Dicke model of 5 + 20 qubits with a direct dipole coupling

Qubits with Pauli matrices X, Y, Z form groups of N = 5 and 20, and Σₛ sums over group s. They couple to an untruncated mode through q = a + a† and yₛ = ΣₛXᵢ/√Nₛ. In units of a's quantum,
H = a†a + 0.125Σ₁Zᵢ + 0.25Σ₂Zᵢ + 0.3qy₁ + 0.4qy₂ − 0.25y₁y₂.
Enclose the ground energy E over all spin sectors, and ⟨q²⟩.

Bounds are rounded outwards (lower ones down, upper ones up), and product states' energies are rounded up. Gaps come from the printed numbers.

With |A|² = A†A, a†a = |a − a†|²/4 + q²/4 − 1/2, so the commuting coordinates x = (q, y₁, y₂) have the potential xᵀKx/4, with K = [1, 0.6, 0.8; 0.6, 0, −0.5; 0.8, −0.5, 0]. The qubits' splittings are Δ = 0.25, 0.5. If each group were an oscillator (Holstein–Primakoff), the squared frequencies would be the eigenvalues of diag(1, 0.25, 0.5)(K + diag(0, 0.25, 0.5)), so z³ − 1.3125z² − 0.113125z + 0.118125 = 0 and z ≈ −0.307, 0.289, 1.33. A negative root means that ⟨X⟩ = 0 is unstable at large N, so there is no estimate. A product state with ⟨X⟩ = 0.993, 0.905, and each mode in its best Gaussian state, gives E ≤ −9.6689. Ritz's method on 2976 permutation-symmetric states about it gives E ≤ −9.6834, a gain of C ≈ 0.0145.

From below, subtract |A|²/4 for one operator A on each mode and each qubit, as if the ground state were a Gaussian in x.
For a: A = (a − a†) + 0.989q + 0.765y₁ + 0.696y₂. Its commutator leaves (0.989 − 1)/2 = −0.0055.
For a qubit of group 1: A = −icY + 1.464(X − y₁/√5) + (0.024q + 0.395y₁ − 0.186y₂)/√5. Its own X has the weight 1.464 + (0.395 − 1.464)/5 = 1.2502, so c = 0.25/1.2502 ≈ 0.19997 makes the commutator supply 0.125Z. In the sum over the group, Σ(X − y/√N)² = N − y² and its cross terms cancel, so the group costs 5(c² + 1.464²)/4 ≤ 2.7292.
For a qubit of group 2: A = −icY + 1.087(X − y₂/√20) + (0.141q − 1.182y₁ + 0.811y₂)/√20. Its own X has the weight 1.087 + (0.811 − 1.087)/20 = 1.0732, so c = 0.5/1.0732 ≈ 0.46590, and the cost is 20(c² + 1.087²)/4 ≤ 6.9932.
Let W's rows be the linear forms in x that end each A. What is left of K is
K + diag(0, 1.464², 1.087²) − WᵀW = [0.001422, 0.000597, 0.001769; 0.000597, 0.004922, −0.000368; 0.001769, −0.000368, 0.004836].
That is positive semidefinite, with the nonzero pivots 0.0014, 0.0047, 0.0024, so E ≥ −0.0055 − 2.7292 − 6.9932 = −9.7279.

With more digits, and with parts of W left out:
restriction | lower bound | gap/C | time
no x in the mode's A (adiabatic) | −10.170 | 34 | 10 ms
W diagonal | −10.291 | 42 | 10 ms
no q in the qubits' A | −9.721 | 2.6 | 10 ms
no y in the mode's A | −10.158 | 33 | 10 ms
no restriction | −9.7151 | 2.2 | 10 ms

Re-optimized squares give H + 0.01q² ≥ −9.5059 and H − 0.01q² ≥ −9.9431. Subtracting E ≤ −9.6834 and dividing shows 17.75 ≤ ⟨q²⟩ ≤ 25.97 in the ground state, where a's vacuum has 1.

With one thing changed, and C taken afresh in each row:
change | product state's ⟨X⟩ | its energy | oscillator estimate | E | gap/C
mode–qubit couplings × 0.25 | 0.895, 0.455 | −5.874 | unstable | [−5.936, −5.901] | 1.3
× 0.5 | 0.96, 0.622 | −6.354 | unstable | [−6.412, −6.375] | 1.8
× 0.75 | 0.985, 0.8 | −7.539 | unstable | [−7.593, −7.559] | 1.7
× 1.5 | 0.998, 0.975 | −16.6905 | unstable | [−16.7205, −16.6964] | 4.1
× 2 | 0.999, 0.991 | −27.0434 | unstable | [−27.0632, −27.0460] | 6.6
each N × 4 | 0.993, 0.905 | −38.675 | unstable | [−38.720, −38.690] | 2.0
each N × 20 | 0.993, 0.905 | −193.378 | unstable | [−193.422, −193.393] | 1.9